An electron and a repulsive charge in a disc with a magnetic field and a Neumann wall: local-energy bounds

In effective atomic units, H = ½(−i∇ + A)² + 1/r acts in the 2D continuum region r < 1.5, with ∂ψ/∂r = 0 at r = 1.5. The vector potential A_φ = 2r describes a uniform field B = 4. States go as e^(imφ). Bound E, the lowest level with m = −1, from both sides. Levels are counted within that sector.

Bounds, including intermediate ones, are rounded outwards (lower ones down, upper ones up). Gaps and shortfalls come from the printed numbers.

Here ½(m/r + A_φ)² = 0.5/r² − 2 + 2r². Since 1/r − 2 + 2r² ≥ 0.38, and the lowest level without it is at least 0.7533, E ≥ 1.133.

Put r = 1.5x and write the radial function as r f(x). On 0 < x < 1,
  Hf = [−4x f″ − 12f′ + (12 − 36x + 81x³)f]/(18x).
The boundary condition is f′(1) = −f(1). If f > 0 inside, E lies between the extremes of the local energy e = Hf/f (Barta). For e to stay finite, f needs f′(0) = f(0) (the cusp).

For f = a₀ + a₁x + a₂x² that means a₀ − a₁ = 0 and a₀ + 2a₁ + 3a₂ = 0, so f = 1 + x − x². Then e = (8 − 48x + 117x² + 81x³ − 81x⁴)/(18 + 18x − 18x²), which is least near x = 0.19 and greatest at x = 1, so 0.17 ≤ E ≤ 77/18.

Degree 3 allows:
  f = 2 + 2x − 6x² + 3x³,
  f′ = 2 − 12x + 9x²,
  f″ = −12 + 18x,
  18x·Hf = 144x − 324x² + 414x³ + 54x⁴ − 486x⁵ + 243x⁶,
  e = (16 − 36x + 46x² + 6x³ − 54x⁴ + 27x⁵)/(4 + 4x − 12x² + 6x³).
Expand both polynomials in x^j(1 − x)^(5 − j):
j | numerator | denominator | ratio
0 | 16 | 4 | 4.00
1 | 44 | 24 | 1.83
2 | 62 | 44 | 1.41
3 | 88 | 34 | 2.59
4 | 32 | 12 | 2.67
5 | 5 | 2 | 2.50
The denominators are positive, so f has no other zero and e is a weighted mean of the ratios. Rows 2 and 0, rounded outwards, prove 1.40 ≤ E ≤ 4.00. Subdivision sharpens that to 2.02 ≤ E ≤ 4.00, with e least near x = 0.42.

Degree 8 does better:
  f = 13 + 13x − 27x² − 21x³ + 22x⁴ + 50x⁵ − 74x⁶ + 36x⁷ − 6x⁸,
  f′ = 13 − 54x − 63x² + 88x³ + 250x⁴ − 444x⁵ + 252x⁶ − 48x⁷,
  f″ = −54 − 126x + 264x² + 1000x³ − 2220x⁴ + 1512x⁵ − 336x⁶,
  18x·Hf = 552x + 468x² − 339x³ − 4927x⁴ + 11829x⁵ − 13461x⁶ + 6798x⁷ + 2682x⁸ − 5778x⁹ + 2916x¹⁰ − 486x¹¹,
  e = (552 + 468x − 339x² − 4927x³ + 11829x⁴ − 13461x⁵ + 6798x⁶ + 2682x⁷ − 5778x⁸ + 2916x⁹ − 486x¹⁰)/(234 + 234x − 486x² − 378x³ + 396x⁴ + 900x⁵ − 1332x⁶ + 648x⁷ − 108x⁸).
Expand both polynomials in x^j(1 − x)^(10 − j):
j | numerator | denominator | ratio
0 | 552 | 234 | 2.3590
1 | 5988 | 2574 | 2.3263
2 | 28713 | 12150 | 2.3632
3 | 75449 | 32238 | 2.3404
4 | 123080 | 52938 | 2.3250
5 | 133134 | 56574 | 2.3533
6 | 95641 | 40482 | 2.3626
7 | 45967 | 19530 | 2.3537
8 | 14610 | 6192 | 2.3595
9 | 2798 | 1188 | 2.3552
10 | 254 | 108 | 2.3519
Rows 4 and 2, rounded outwards, prove 2.3249 ≤ E ≤ 2.3633. Subdivision sharpens that to 2.3434 ≤ E ≤ 2.3590, with e least near x = 0.34.

The next level in the sector is Δ ≈ 5.23 higher. Polynomials fitted to flatten e about a numerical solution's energy, checked exactly, give:
degree | lower | upper | gap/Δ | seconds
4 | 1.87 | 2.75 | 0.17 | 0.006
6 | 2.317 | 2.388 | 0.014 | 0.01
8 | 2.3512 | 2.3538 | 5.0e-4 | 0.01
10 | 2.352433 | 2.352512 | 1.5e-5 | 0.02
13 | 2.35247222 | 2.35247291 | 1.3e-7 | 0.03

At E ≈ 2.352 the eigenfunction's series begins 1 + x − 2.07x² − 1.72x³ + 2.32x⁴ + 1.74x⁵, and f/13 begins 1 + x − 2.08x² − 1.62x³ + 1.69x⁴ + 3.85x⁵. The printed f of degree 8 has ⟨r⟩ ≈ 1.069, against 1.069 for the eigenfunction (both uncertified). Its bounds are 0.0030 Δ apart, while its mean energy is only 5.0e-7 Δ above E (from unrounded values). The comparison bound falls short of the best upper bound by 0.23 Δ (potential's minimum).

The sector's lowest level of H + g/r is concave in g, with slope ⟨1/r⟩. Local-energy bounds put it above 2.45621 at g = 0.1, above 2.24809 at g = −0.1 and below 2.35248 at g = 0. The two chords give 1.0373 ≤ ⟨1/r⟩ ≤ 1.0439.